The best order of 5 unequal parallel dipoles on a ring

5 classical particles move on a circle of radius 1: 2 of kind A (moment q = 3), 2 of kind B (moment q = 4) and 1 of kind C (moment q = 6). A pair at chord distance r adds qq′/r³. Find the order in the ground state, and enclose its energy E₀.

Bounds, including the cost of other orders, are rounded outwards (lower ones down, upper ones up), and the closest rival's energy down and its slack up. Percentages come from the printed bounds.

Clusters first. Each pair is best off diametrically opposite, which gives AA 1 × 1.125, AB 4 × 1.5, AC 2 × 2.25, BB 1 × 2, BC 2 × 3. So E₀ ≥ 19.625. The sum of a triple's three such pair energies has the minimum (certified as below) AAB 6.327 (×2), AAC 8.485 (×1), ABB 7.667 (×2), ABC 10.221 (×4), BBC 12.226 (×1). Each pair lies in 3 triples, and dividing the total by 3 gives E₀ ≥ 29.86. The 5 clusters of 4, divided by 3, give 42.64.

In a fixed cyclic order a pair's angle θ stays between 0 and 2π, and with r = 2 sin(θ/2) its energy has a second derivative of at least (3/32)qq′. Under shifts δ with Σqδ = 0, the pairs' Taylor terms ½ × (3/32)qq′(δ − δ′)² add up to (15/16)Σqδ², as Σq = 20. So trial angles with net torques G (per radian) bound their whole order by E ≥ E_trial − Σ (4/15)G²/q. Take ABBAC at 0, 68.3, 141.1, 209.4, 284.7 degrees. For each later particle, a row gives the distance, the pair energy and the torque on that particle, each calculated from the angles.
A₁ | 1.123, 8.47937, 18.7507 | 1.886, 1.78916, 0.9477 | 1.935, 1.24312, −0.4892 | 1.222, 9.87206, −19.194
B₂ | 1.187, 9.57075, 19.4722 | 1.886, 1.78916, 0.9477 | 1.9, 3.49936, −1.7258
B₃ | 1.123, 8.47937, 18.7507 | 1.9, 3.49936, 1.7258
A₄ | 1.222, 9.87206, 19.194
particle | G | slack
A₁ | −0.0152 | 2.1×10⁻⁵
B₂ | 0.0566 | 0.00021
B₃ | −0.0566 | 0.00021
A₄ | 0.0152 | 2.1×10⁻⁵
C₅ | 0 | 0
The rows' pair energies sum to 21.38371 + 14.85927 + 11.97873 + 9.87206. The minimum for ABBAC is therefore in [58.0933, 58.0938].

trial for ABBAC | lower | upper | gap/E₀
equal spacing | 46 | 59 | 22%
equilibrium rounded to 5° | 54.1 | 58.3 | 7.2%
equilibrium rounded to 1° | 57.90 | 58.11 | 0.36%
equilibrium rounded to 0.1° | 58.09331 | 58.09378 | 0.00081%
Measured from the final upper bound, the cluster bounds leave 66%, 49% and 27%.

The closest rival, ABABC, taken at 0, 68.2, 136.2, 204.4, 284.7, has the torques 0.007, 0.004, −4×10⁻⁵, −0.052, 0.04, so it can't go below its energy less its slack, 58.210 − 0.001 = 58.209. Certifying all 4 orders (up to rotation and reflection) at their equilibria, in interval arithmetic, took under 0.01 s.
rank | order | spacings, each to the nearest degree | E, at least
1 | ABBAC | 68, 73, 68, 75, 75 | 58.09376
2 | ABABC | 68, 68, 68, 80, 75 | 58.210
3 | AABBC | 64, 68, 73, 80, 75 | 58.278
4 | AABCB | 63, 68, 80, 80, 68 | 58.398
The first equilibrium's energy is at most 58.09377. So 58.09376 ≤ E₀ ≤ 58.09377, and the ground state is ABBAC. Any inequivalent order costs at least 0.11 more, about 0.19% of E₀.